Lehmann's and Ritz's bounds from two functions for a linear rotor in an axial field

(a) A linear rotor has H = L² + V with V = (1/2) cos θ − (1/4) cos²θ, in units of its rotational constant. E₀ < E₁ < … are its levels among functions of θ alone. Enclose E₀ and E₁ with 2 × 2 matrices.
(b) As in (a), with V = (1/2) cos θ − cos²θ.
(c) As in (a), with V = (1/2) cos θ − 4 cos²θ.

Bounds, including those on roots, are rounded outwards (lower ones down, upper ones up). Percentage gaps come from the rounded numbers as printed.

(a) Here ∇²ψ = ψ″ + ψ′ cot θ, with weight sin θ. With c = cos θ ∈ [−1, 1], V = c/2 − c²/4.

Without V, level n is n(n + 1). Since
  V + 3/4 = −c²/4 + c/2 + 3/4 = (c + 1)(3/4 − c/4) ≥ 0
min–max gives E₂ ≥ 6 − 3/4 = 21/4.

Put K = H − 21/4, and take χ₁ = 1 and χ₂ = c. Then Kχ₁ = −c²/4 + c/2 − 21/4 and Kχ₂ = −c³/4 + c²/2 − 13c/4. Averaging over the normalized measure, ⟨cⁿ⁺²⟩/⟨cⁿ⟩ = (n + 1)/(n + 3) and odd moments vanish, so ⟨c²⟩ = 1/3, ⟨c⁴⟩ = 1/5 and ⟨c⁶⟩ = 1/7. Then
  A₁₁ = (χ₁, Kχ₁) = ⟨−c²/4 + c/2 − 21/4⟩ = −1/12 − 21/4 = −16/3
  A₁₂ = (χ₁, Kχ₂) = ⟨−c³/4 + c²/2 − 13c/4⟩ = 1/6
  A₂₂ = (χ₂, Kχ₂) = ⟨−c⁴/4 + c³/2 − 13c²/4⟩ = −1/20 − 13/12 = −17/15
  B₁₁ = (Kχ₁, Kχ₁) = ⟨c⁴/16 − c³/4 + 23c²/8 − 21c/4 + 441/16⟩ = 1/80 + 23/24 + 441/16 = 428/15
  B₁₂ = (Kχ₁, Kχ₂) = ⟨c⁵/16 − c⁴/4 + 19c³/8 − 17c²/4 + 273c/16⟩ = −1/20 − 17/12 = −22/15
  B₂₂ = (Kχ₂, Kχ₂) = ⟨c⁶/16 − c⁵/4 + 15c⁴/8 − 13c³/4 + 169c²/16⟩ = 1/112 + 3/8 + 169/48 = 82/21
and the overlaps are S = [[1, 0], [0, 1/3]]. A is negative definite, with determinant 361/60.

Write E = 21/4 − s. Ritz's det(A + sS) = 0 is 60s² − 524s + 1083 = 0, with roots of at least 5.37551 and 3.35781. Lehmann's det(B + sA) = 0 is 12635s² − 110616s + 229456 = 0, with roots of at most 5.37786 and 3.37688. The latter is Ritz's method for 1/K on the vectors Kχ, and gives lower bounds on E₀ and E₁, since K has no third negative level.

So −0.12786 ≤ E₀ ≤ −0.12551 and 1.87312 ≤ E₁ ≤ 1.89219, gaps of 0.12% and 0.95% of the numerical spacing. The uncertified numerical values are −0.127602 and 1.876560.

(b) With c = cos θ ∈ [−1, 1], V = c/2 − c².

Without V, level n is n(n + 1). Since
  V + 3/2 = −c² + c/2 + 3/2 = (c + 1)(3/2 − c) ≥ 0
min–max gives E₂ ≥ 6 − 3/2 = 9/2.

Put K = H − 9/2, and take χ₁ = 1 and χ₂ = c. Then Kχ₁ = −c² + c/2 − 9/2 and Kχ₂ = −c³ + c²/2 − 5c/2. Averaging over the normalized measure, ⟨cⁿ⁺²⟩/⟨cⁿ⟩ = (n + 1)/(n + 3) and odd moments vanish, so ⟨c²⟩ = 1/3, ⟨c⁴⟩ = 1/5 and ⟨c⁶⟩ = 1/7. Then
  A₁₁ = (χ₁, Kχ₁) = ⟨−c² + c/2 − 9/2⟩ = −1/3 − 9/2 = −29/6
  A₁₂ = (χ₁, Kχ₂) = ⟨−c³ + c²/2 − 5c/2⟩ = 1/6
  A₂₂ = (χ₂, Kχ₂) = ⟨−c⁴ + c³/2 − 5c²/2⟩ = −1/5 − 5/6 = −31/30
  B₁₁ = (Kχ₁, Kχ₁) = ⟨c⁴ − c³ + 37c²/4 − 9c/2 + 81/4⟩ = 1/5 + 37/12 + 81/4 = 353/15
  B₁₂ = (Kχ₁, Kχ₂) = ⟨c⁵ − c⁴ + 29c³/4 − 7c²/2 + 45c/4⟩ = −1/5 − 7/6 = −41/30
  B₂₂ = (Kχ₂, Kχ₂) = ⟨c⁶ − c⁵ + 21c⁴/4 − 5c³/2 + 25c²/4⟩ = 1/7 + 21/20 + 25/12 = 344/105
and the overlaps are S = [[1, 0], [0, 1/3]]. A is negative definite, with determinant 149/30.

Write E = 9/2 − s. Ritz's det(A + sS) = 0 is 30s² − 238s + 447 = 0, with roots of at least 4.8801 and 3.0531. Lehmann's det(B + sA) = 0 is 10430s² − 83364s + 157987 = 0, with roots of at most 4.9039 and 3.0889.

So −0.4039 ≤ E₀ ≤ −0.3801 and 1.4111 ≤ E₁ ≤ 1.4469, gaps of 1.3% and 2.0% of the numerical spacing. The uncertified numerical values are −0.39969 and 1.42904.

(c) With c = cos θ ∈ [−1, 1], V = c/2 − 4c².

Without V, level n is n(n + 1). Since
  V + 9/2 = −4c² + c/2 + 9/2 = (c + 1)(9/2 − 4c) ≥ 0
min–max gives E₂ ≥ 6 − 9/2 = 3/2.

Put K = H − 3/2, and take χ₁ = 1 and χ₂ = c. Then Kχ₁ = −4c² + c/2 − 3/2 and Kχ₂ = −4c³ + c²/2 + c/2. Averaging over the normalized measure, ⟨cⁿ⁺²⟩/⟨cⁿ⟩ = (n + 1)/(n + 3) and odd moments vanish, so ⟨c²⟩ = 1/3, ⟨c⁴⟩ = 1/5 and ⟨c⁶⟩ = 1/7. Then
  A₁₁ = (χ₁, Kχ₁) = ⟨−4c² + c/2 − 3/2⟩ = −4/3 − 3/2 = −17/6
  A₁₂ = (χ₁, Kχ₂) = ⟨−4c³ + c²/2 + c/2⟩ = 1/6
  A₂₂ = (χ₂, Kχ₂) = ⟨−4c⁴ + c³/2 + c²/2⟩ = −4/5 + 1/6 = −19/30
  B₁₁ = (Kχ₁, Kχ₁) = ⟨16c⁴ − 4c³ + 49c²/4 − 3c/2 + 9/4⟩ = 16/5 + 49/12 + 9/4 = 143/15
  B₁₂ = (Kχ₁, Kχ₂) = ⟨16c⁵ − 4c⁴ + 17c³/4 − c²/2 − 3c/4⟩ = −4/5 − 1/6 = −29/30
  B₂₂ = (Kχ₂, Kχ₂) = ⟨16c⁶ − 4c⁵ − 15c⁴/4 + c³/2 + c²/4⟩ = 16/7 − 3/4 + 1/12 = 34/21
and the overlaps are S = [[1, 0], [0, 1/3]]. A is negative definite, with determinant 53/30.

Write E = 3/2 − s. Ritz's det(A + sS) = 0 is 30s² − 142s + 159 = 0, with roots of at least 2.91 and 1.81. Lehmann's det(B + sA) = 0 is 3710s² − 21636s + 30451 = 0, with roots of at most 3.46 and 2.38.

So −1.96 ≤ E₀ ≤ −1.41 and −0.88 ≤ E₁ ≤ −0.31, gaps of 43% and 45% of the numerical spacing. The uncertified numerical values are −1.693 and −0.417.